Ising network of six spins with a uniform cavity mode

With Pauli matrices X, Y, Z, and no cut-off on the quanta, whose energy is the unit,
H = h + a†a + gV(a + a†), g = 0.3,
h = 0.25(X₁ + X₂ + X₃ + X₄ + X₅ + X₆) + 0.25(Z₁Z₂ + Z₁Z₄ + Z₂Z₃ + Z₂Z₄ + Z₂Z₅ + Z₂Z₆ + Z₃Z₄ + Z₄Z₅ + Z₄Z₆),
V = X₁ + X₂ + X₃ + X₄ + X₅ + X₆.
Enclose the lowest energy E.

Bounds are rounded outwards (lower ones down, upper ones up). Gaps come from the printed numbers.

h has the lowest level −2.107. With |A|² = A†A, dropping |a + gV|² leaves h − 0.09V² ≥ −4.872, where
V² = 6 + 2(X₁X₂ + X₁X₃ + X₁X₄ + X₁X₅ + X₁X₆ + X₂X₃ + X₂X₄ + X₂X₅ + X₂X₆ + X₃X₄ + X₃X₅ + X₃X₆ + X₄X₅ + X₄X₆ + X₅X₆).
The bound ignores the commutators
C = [h, V] = 0.5i(Y₁Z₂ + Z₁Y₂ + Y₁Z₄ + Z₁Y₄ + Y₂Z₃ + Z₂Y₃ + Y₂Z₄ + Z₂Y₄ + Y₂Z₅ + Z₂Y₅ + Y₂Z₆ + Z₂Y₆ + Y₃Z₄ + Z₃Y₄ + Y₄Z₅ + Z₄Y₅ + Y₄Z₆ + Z₄Y₆),
D = [V, C] = 2(Y₁Y₂ − Z₁Z₂ + Y₁Y₄ − Z₁Z₄ + Y₂Y₃ − Z₂Z₃ + Y₂Y₄ − Z₂Z₄ + Y₂Y₅ − Z₂Z₅ + Y₂Y₆ − Z₂Z₆ + Y₃Y₄ − Z₃Z₄ + Y₄Y₅ − Z₄Z₅ + Y₄Y₆ − Z₄Z₆),
C†C = 4.5 + 0.5(X₁X₂ + Y₁Y₂ + Z₁Z₂ + X₁X₄ + Y₁Y₄ + Z₁Z₄ + X₂X₃ + Y₂Y₃ + Z₂Z₃ + X₂X₄ + X₂X₅ + Y₂Y₅ + Z₂Z₅ + X₂X₆ + Y₂Y₆ + Z₂Z₆ + X₃X₄ + Y₃Y₄ + Z₃Z₄ + X₄X₅ + Y₄Y₅ + Z₄Z₅ + X₄X₆ + Y₄Y₆ + Z₄Z₆) + Y₁Y₃ + Z₁Z₃ + Y₁Y₅ + Z₁Z₅ + Y₁Y₆ + Z₁Z₆ + Y₃Y₅ + Z₃Z₅ + Y₃Y₆ + Z₃Z₆ + Y₅Y₆ + Z₅Z₆ + 2(Y₂Y₄ + Z₂Z₄) + 0.5(Y₁Y₂Z₃Z₄ + Y₁Z₂Z₃Y₄ + Z₁Y₂Y₃Z₄ + Z₁Z₂Y₃Y₄ + Y₁Y₂Z₄Z₅ + Y₁Z₂Y₄Z₅ + Z₁Y₂Z₄Y₅ + Z₁Z₂Y₄Y₅ + Y₁Y₂Z₄Z₆ + Y₁Z₂Y₄Z₆ + Z₁Y₂Z₄Y₆ + Z₁Z₂Y₄Y₆ + Y₂Y₃Z₄Z₅ + Y₂Z₃Z₄Y₅ + Z₂Y₃Y₄Z₅ + Z₂Z₃Y₄Y₅ + Y₂Y₃Z₄Z₆ + Y₂Z₃Z₄Y₆ + Z₂Y₃Y₄Z₆ + Z₂Z₃Y₄Y₆ + Y₂Z₄Y₅Z₆ + Y₂Z₄Z₅Y₆ + Z₂Y₄Y₅Z₆ + Z₂Y₄Z₅Y₆) + Y₁Z₂Y₃Z₄ + Z₁Y₂Z₃Y₄ + Y₁Z₂Z₄Y₅ + Z₁Y₂Y₄Z₅ + Y₁Z₂Z₄Y₆ + Z₁Y₂Y₄Z₆ + Y₂Z₃Y₄Z₅ + Z₂Y₃Z₄Y₅ + Y₂Z₃Y₄Z₆ + Z₂Y₃Z₄Y₆ + Y₂Y₄Z₅Z₆ + Z₂Z₄Y₅Y₆.

Eigenstates have ⟨[H, Va]⟩ = ⟨(C − V)a − gV²⟩ = 0. Adding cg times this and its adjoint turns the square into |a + g(1 − c)V − gcC|², and leaves h − g²[(1 + c²)V² − c(1 − c)D + c²C†C]. Its lowest level, a lower bound on E for any c, is at least −4.866 at c = 0.02, −4.865 at 0.03, −4.864 at 0.05, −4.880 at 0.1 and −4.917 at 0.15 (near the best of eleven values tried, 10 ms in all). For c = 0.05 the operator is
h − 0.090225V² + 0.004275D − 0.000225C†C.

The adiabatic bound works with the coordinate q = (a + a†)/2 instead. The zero-point energy of an oscillator of frequency κ gives a†a ≥ (1 − κ²)q² − (1 − κ)/2, and what is left can be minimized at each q. The lowest level of h + 0.6qV is concave in q, so it lies above its chords, and its slope is at most 3.6 in size. At q = −2.4, −2, …, 2.4 it is at least −7.247, −5.833, −4.436, −3.093, −2.048, −1.751, −2.107, −3.2, −4.551, −5.95, −7.366, −8.789, −10.217. With κ = 0.1 the worst piece is −1.674 − 3.5575q + 0.99q² − 0.45, at q ≈ 1.797, so E ≥ −5.320. A finer and wider grid gives −5.319 at κ = 0.1, and a coherent state at q = 1.8 gives E ≤ −4.836.

Ritz gives −3.107 with 1 quantum, −3.783 with 2, −4.474 with 4, −4.821 with 8 and −4.8411150 with 16. From below, E ≥ x if every 64×64 pivot Fₙ = h + n − x − (n + 1)g²VFₙ₊₁⁻¹V is positive, where a completed square shows Fₙ ≥ n/2 for large n. With that and Ritz at 31 quanta, E is in [−4.8411157, −4.8411156] (90 ms). Relative to the shift from h's level (≈ 2.73) the gaps are 1.1% (square), 0.84% (commutator) and 18% (adiabatic).

uncertified means | h | V² | D | C†C
lowest level at c = 0 | −1.73 | 34.95 | 4.21 | 8.73
at c = 0.05 | −1.71 | 35.09 | 3.91 | 8.78
Ritz state, with ⟨a†a⟩ ≈ 3.2 | −1.68 | 35.37 | 3.23 | 8.97

As g varies, with the lower bounds on the left:
g | square | commutator (c) | adiabatic (κ) | E | coherent state
0.075 | −2.208 | −2.203 (0.15) | −2.417 (0.65) | [−2.192, −2.191] | −2.172
0.15 | −2.626 | −2.615 (0.1) | −2.976 (0.3) | [−2.586, −2.585] | −2.559
0.225 | −3.518 | −3.509 (0.05) | −3.935 (0.15) | [−3.480, −3.479] | −3.469
0.3 | −4.872 | −4.864 (0.05) | −5.319 (0.1) | [−4.842, −4.841] | −4.836
0.45 | −8.861 | −8.856 (0.02) | −9.333 (0.05) | [−8.842, −8.841] | −8.839
0.6 | −14.503 | −14.500 (0.01) | −14.990 (0) | [−14.491, −14.490] | −14.480